Ground-state bootstrap of coupled anharmonic modes

On the whole of ℝ², with ħ = 1, H = ½(p_x² + p_y²) + V and
  V = x² + x⁴ + 0.5y² + 0.5y⁴ + 0.5x²y.
Bound the ground energy E₀ on both sides.

Bounds, including derived ones, are rounded outwards (lower ones down, upper ones up). Widths and growth factors come from the printed numbers, and keep two significant digits.

The ground state is invariant under x → −x. The partial derivatives of V are
  V_x = 4x³ + xy + 2x
  V_y = 2y³ + 0.5x² + y
Stationarity, ⟨[H, O]⟩ = 0, gives
  O = xp_x: ⟨p_x²⟩ = 4⟨x⁴⟩ + ⟨x²y⟩ + 2⟨x²⟩
  O = yp_y: ⟨p_y²⟩ = 2⟨y⁴⟩ + 0.5⟨x²y⟩ + ⟨y²⟩
  O = p_y: 2⟨y³⟩ + 0.5⟨x²⟩ + ⟨y⟩ = 0
So E₀ = ⟨ε⟩, with ε = 3x⁴ + 1.5y⁴ + 1.25x²y + 2x² + y².

Every state has ⟨O†O⟩ ≥ 0, and the ground state also has ⟨O†[H, O]⟩ ≥ 0, as O cannot lower its energy. For O = ∂_x + W, with a polynomial W, these are ⟨P⟩ ≥ 0 and ⟨N⟩ ≥ 0, where
  P = xV_x + W² − W_x, N = ½V_xx − 2WV_x + 0.5|∇W|², and likewise in the other variables.

From below:
  O = ∂_x + 1.8x: P₁ = 4x⁴ + x²y + 5.24x² − 1.8
  O = ∂_y + 1.3y + 0.4x² − 0.1y²: P₂ = 0.16x⁴ − 0.08x²y² + 2.01y⁴ + 1.54x²y − 0.26y³ + 2.69y² + 0.2y − 1.3
  ε − 0.5P₁ − 0.5P₂ = 0.92x⁴ + 0.04x²y² + 0.495y⁴ − 0.02x²y + 0.13y³ − 0.62x² − 0.345y² − 0.1y + 1.55
This equals 1.34 + vᵀGv, where the positive pivots of G's Gaussian elimination show that it is a sum of squares:
  v = (y², x², y, 1), G = [0.495, 0.02, 0.065, −0.2; 0.02, 0.92, −0.01, −0.31; 0.065, −0.01, 0.055, −0.05; −0.2, −0.31, −0.05, 0.21], pivots ≈ 0.50, 0.92, 0.046, 0.013
Hence E₀ ≥ 1.34.

From above:
  O = ∂_x + 2.5x: N₃ = −20x⁴ − 5x²y − 4x² + 0.5y + 4.125
  O = ∂_y + 2y: N₄ = −8y⁴ − 2x²y − y² + 2.5
  −ε − 0.23N₃ − 0.28N₄ − 0.02V_y = 1.6x⁴ + 0.74y⁴ + 0.46x²y − 0.04y³ − 1.09x² − 0.72y² − 0.135y − 1.64875
This equals −2.04 + vᵀGv:
  v = (y², x², y, 1), G = [0.74, 0, −0.02, −0.38; 0, 1.6, 0.23, −0.545; −0.02, 0.23, 0.04, −0.0675; −0.38, −0.545, −0.0675, 0.39125], pivots ≈ 0.74, 1.6, 0.0064, 0.010
Hence E₀ ≤ 2.04.

Give weight 1 to x and y and weight 2 to each momentum. Both conditions, for all O up to a total weight, and stationarity, for products of two such O, form a semidefinite program in the moments. Its least and greatest ⟨H⟩ bound E₀, and its duals are checked exactly. The width between the bounds is relative to the zero-point energy, E₀ − min V ≈ 1.62.

constraints | free moments | lower | upper | width | seconds
⟨V⟩ with position moments only | 8 | −0.0001 | none | — | 0.02
weight 2, without ⟨O†[H, O]⟩ ≥ 0 | 7 | 1.39 | none | — | 0.04
weight 2 (8 operators) | 10 | 1.39 | 2.02 | 0.39 | 0.05
weight 3 (16 operators) | 20 | 1.6172 | 1.637 | 0.012 | 0.06
weight 4 (30 operators) | 30 | 1.6186653 | 1.61887 | 1.3×10⁻⁴ | 0.2
weight 5 (50 operators) | 48 | 1.61867009 | 1.61867024 | 9.3×10⁻⁸ | 0.6

Trial states give E₀ ≤ 1.6199 (Hartree product) and E₀ ≤ 1.61867011 (44 oscillator states a variable). The bootstrap's upper bound passes the first at weight 4.

With constraints left out at weight 4, each bound's distance from the opposite end of the best interval, [1.61867009, 1.61867011], grows by the factor in brackets:

restriction | lower | upper
momenta appear in no product | 1.6139 (×990) | 2.00 (×1900)
no product of two momenta | 1.618632 (×7.9) | 1.61889 (×1.1)
no O above weight 2 mixes variables | 1.618654 (×3.3) | 1.61944 (×3.9)
⟨O†O⟩ only to weight 3 | 1.6174 (×260) | 1.6229 (×21)
no O of weight 4 acts on y | 1.61801 (×140) | 1.6274 (×44)

The same constraints bound other means. The further columns are uncertified.

mean of | certified at weight 4 | a loose optimum at weight 2, without ⟨O†[H, O]⟩ ≥ 0 | Hartree product state
y | [−0.04412, −0.04395] | −0.044 | −0.044
x² | [0.23499, 0.23517] | 0.2843 | 0.23
y² | [0.30754, 0.30785] | 0.38 | 0.31
x²y² | [0.07277, 0.07300] | 0.11 | 0.072
x⁴ | [0.15480, 0.15495] | 0.08081 | 0.15
p_x² | [1.07439, 1.07465] | 0.88 | 1.08

The loose optimum has ⟨x⁴⟩/⟨x²⟩² = 1.00, as if |x| took a single value, while the true ratio is in [2.799, 2.807]. The covariance of x² and y² is in [0.00037, 0.00074], so they are correlated. O = x − 0.08xy − 0.07x³ has zero mean, ⟨O[H, O]⟩ ≤ 0.4591 and ⟨O²⟩ ≥ 0.2168, so E₁ − E₀ ≤ 2.118 (diagonalization gives 1.627).